Handy–Bessis bounds for the well 0.1x⁴ + 0.25x²

A particle on the whole line has H = p² + V, with V = 0.1x⁴ + 0.25x² and ħ = 2m = 1. Bound the lowest level, E₀.

Bounds, including derived ones, are rounded outwards (lower ones down, upper ones up). Widths come from the printed numbers.

The lowest state has no node, so μₜ = ∫xᵗψ dx are the moments of a positive measure. For a test function h, (H − E)h = R with
  R = −h″ + (0.1x⁴ + 0.25x² − E)h.
At E = E₀, ∫Rψ dx = 0. Taking h = xᵗ for even t gives
  0.1μₜ₊₄ + 0.25μₜ₊₂ − Eμₜ − t(t − 1)μₜ₋₂ = 0
With μ₀ = 1, in terms of E and μ₂,
  μ₄ = 10E − 2.5μ₂
  μ₆ = 20 − 25E + 6.25μ₂ + 10Eμ₂
  μ₈ = −50 + 62.5E + 100E² + 104.375μ₂ − 50Eμ₂
  μ₁₀ = (2000 + 48700E − 8000E² − 16175μ₂ + 3000Eμ₂ + 1600E²μ₂)/16
  μ₁₂ = (348400 − 707500E + 60000E² + 32000E³ + 192875μ₂ + 197600Eμ₂ − 24000E²μ₂)/32

Their Hankel matrix must be positive. For instance,
  μ₄ − μ₂² = 10E − 2.5μ₂ − μ₂² ≥ 0
  μ₂μ₆ − μ₄² = −100E² + 20μ₂ + 25Eμ₂ + 10Eμ₂² ≥ 0
Where that fails, some h has R > 0, which the integral above forbids at E₀. At E = 0.5,
  h = x⁴ − 10x² + 39
  h″ = 12x² − 20
  R = 0.1x⁸ − 0.75x⁶ + 0.9x⁴ + 2.75x² + 0.5
R is positive, with minimum 0.50 at x = 0. As h > 0 too, the local energy E + R/h exceeds E, and E₀ > 0.5 (Barta).
At E = 0.7,
  h = x⁶ − 20x⁴ + 158.5x² − 454
  h″ = 30x⁴ − 240x² + 317
  R = 0.1x¹⁰ − 1.75x⁸ + 10.15x⁶ − 21.775x⁴ + 15.55x² + 0.8
R is positive, with minimum 0.80 at x = 0. Here h changes sign at x ≈ ±2.50. Kept only where h < 0, so that hR < 0, the test function is a trial state of energy below E, so E₀ < 0.7.
The table has the best bounds found as more moments are used, each with an exactly checked h. Diagonalization guides the search for E. The interval's width is relative to the first excitation energy, E₁ − E₀ ≈ 1.55.

moments up to | largest parity block | E₀ | width | seconds
x⁴ | 2 | ≥ −0.01 | — | 0.02
x⁶ | 2 | ≥ −0.01 | — | 0.02
x⁸ | 3 | ≥ 0.52 | — | 0.03
x¹⁰ | 3 | [0.52, 0.696] | 0.11 | 0.04
x¹² | 4 | [0.652, 0.696] | 0.028 | 0.04
x¹⁴ | 4 | [0.658, 0.686] | 0.018 | 0.04
x¹⁶ | 5 | [0.658, 0.6728] | 0.0095 | 0.05
x²⁰ | 6 | [0.6679, 0.66888] | 6.3×10⁻⁴ | 0.05
x²⁴ | 7 | [0.668723, 0.66887] | 9.5×10⁻⁵ | 0.07
x²⁸ | 8 | [0.6687703, 0.668788] | 1.1×10⁻⁵ | 0.08
x³² | 9 | [0.6687719, 0.66877309] | 7.7×10⁻⁷ | 0.1
x⁴⁰ | 11 | [0.66877259, 0.66877261] | 1.3×10⁻⁸ | 0.1

Any positive factor may multiply both the measure and the test function, which changes the recursion. With moments up to x¹⁰, and factors scaled to the diagonalized state's size:

factor | E₀ | width
exp(−0.16x²) | [0.646, 0.716] | 0.045
exp(−0.4x²) | [0.659, 0.6735] | 0.0094
exp(−x²) | [−7.80, 0.81] | 5.6

With the factor exp(−0.4x²),
  R = −h″ + 1.6xh′ + (0.1x⁴ − 0.39x² + 0.8 − E)h
  0.1μₜ₊₄ − 0.39μₜ₊₂ + [0.8(2t + 1) − E]μₜ − t(t − 1)μₜ₋₂ = 0
At E = 0.656,
  h = x⁶ − 30x⁴ + 140x² + 1980
  h′ = 6x⁵ − 120x³ + 280x
  h″ = 30x⁴ − 360x² + 280
  R = 0.1x¹⁰ − 3.39x⁸ + 35.444x⁶ − 82.92x⁴ + 55.96x² + 5.12
R is positive, with minimum 5.1 at x = 0. Also h > 0, so E₀ > 0.656.
At E = 0.675,
  h = x⁴ − 4x² − 62
  h′ = 4x³ − 8x
  h″ = 12x² − 8
  R = 0.1x⁸ − 0.79x⁶ + 1.885x⁴ − 1.12x² + 0.25
R is positive, with minimum 0.055 at x ≈ ±0.619. Here h changes sign at x ≈ ±3.18, so E₀ < 0.675.

moments up to | E₀ with this factor | width | seconds
x⁴ | ≥ 0.41 | — | 0.03
x⁶ | [0.59, 0.94] | 0.23 | 0.04
x⁸ | [0.59, 0.6735] | 0.054 | 0.03
x¹⁰ | [0.659, 0.6735] | 0.0094 | 0.04
x¹² | [0.6681, 0.6735] | 0.0035 | 0.04
x¹⁴ | [0.6681, 0.66893] | 5.4×10⁻⁴ | 0.03
x¹⁶ | [0.66860, 0.66883] | 1.5×10⁻⁴ | 0.04
x²⁰ | [0.6687691, 0.6687761] | 4.5×10⁻⁶ | 0.05
x²⁴ | [0.66877256, 0.6687733] | 4.8×10⁻⁷ | 0.06
x²⁸ | [0.66877256, 0.66877262] | 3.9×10⁻⁸ | 0.08

Together, these bounds put E₀ in [0.66877259, 0.66877261].

Perturbation theory about the oscillator 0.64x², whose lowest state is exp(−0.4x²), multiplies that state by 1 + h₁ + h₂ + …, with
  h₁ = (81x² − 20x⁴)/1280
  h₂ = (28395x² + 14133x⁴ − 5720x⁶ + 1200x⁸)/9830400
Its partial sums, of the terms as rounded, compare with the best bounds on E₀ as follows.

order | energy term | sum | (sum − nearer bound)/(E₁ − E₀)
0 and 1 | 431/640 ≈ 0.67344 | 0.67344 | 0.0030
2 | ≈ −0.00578 | 0.66766 | −7.2×10⁻⁴
3 | ≈ 0.00219 | 0.66985 | 7.0×10⁻⁴
4 | ≈ −0.00238 | 0.66747 | −8.4×10⁻⁴
5 | ≈ 0.00321 | 0.67068 | 0.0012
6 | ≈ −0.00526 | 0.66542 | −0.0022

Let E* be the lowest level for odd states. With test functions x exp(−0.4x²) h,
  R = −h″ + (1.6x − 2x⁻¹)h′ + (0.1x⁴ − 0.39x² + 2.4 − E)h
  0.1μₜ₊₄ − 0.39μₜ₊₂ + [0.8(2t + 3) − E]μₜ − t(t + 1)μₜ₋₂ = 0
  μ₄ = −24 + 10E + 3.9μ₂
  μ₆ = −33.6 + 39E − 40.79μ₂ + 10Eμ₂
  μ₈ = 1980.96 − 967.9E + 100E² − 302.281μ₂ + 78Eμ₂
At E = 2.195,
  h = x⁶ − 22x⁴ + 44x² + 1300
  h′ = 6x⁵ − 88x³ + 88x
  h″ = 30x⁴ − 264x² + 88
  R = 0.1x¹⁰ − 2.59x⁸ + 22.785x⁶ − 74.47x⁴ + 82.82x² + 2.5
R is positive, with minimum 2.5 at x = 0. Also h > 0, so E* > 2.195.
At E = 2.28,
  h = x⁴ − 1.5x² − 70
  h′ = 4x³ − 3x
  h″ = 12x² − 3
  R = 0.1x⁸ − 0.54x⁶ + 0.105x⁴ + 2.32x² + 0.6
R is positive, with minimum 0.60 at x = 0. Here h changes sign at x ≈ ±3.02, so E* < 2.28.
Moments up to x²⁸ put E* in [2.21692567, 2.21692583], and E* − E₀ in [1.54815306, 1.54815324].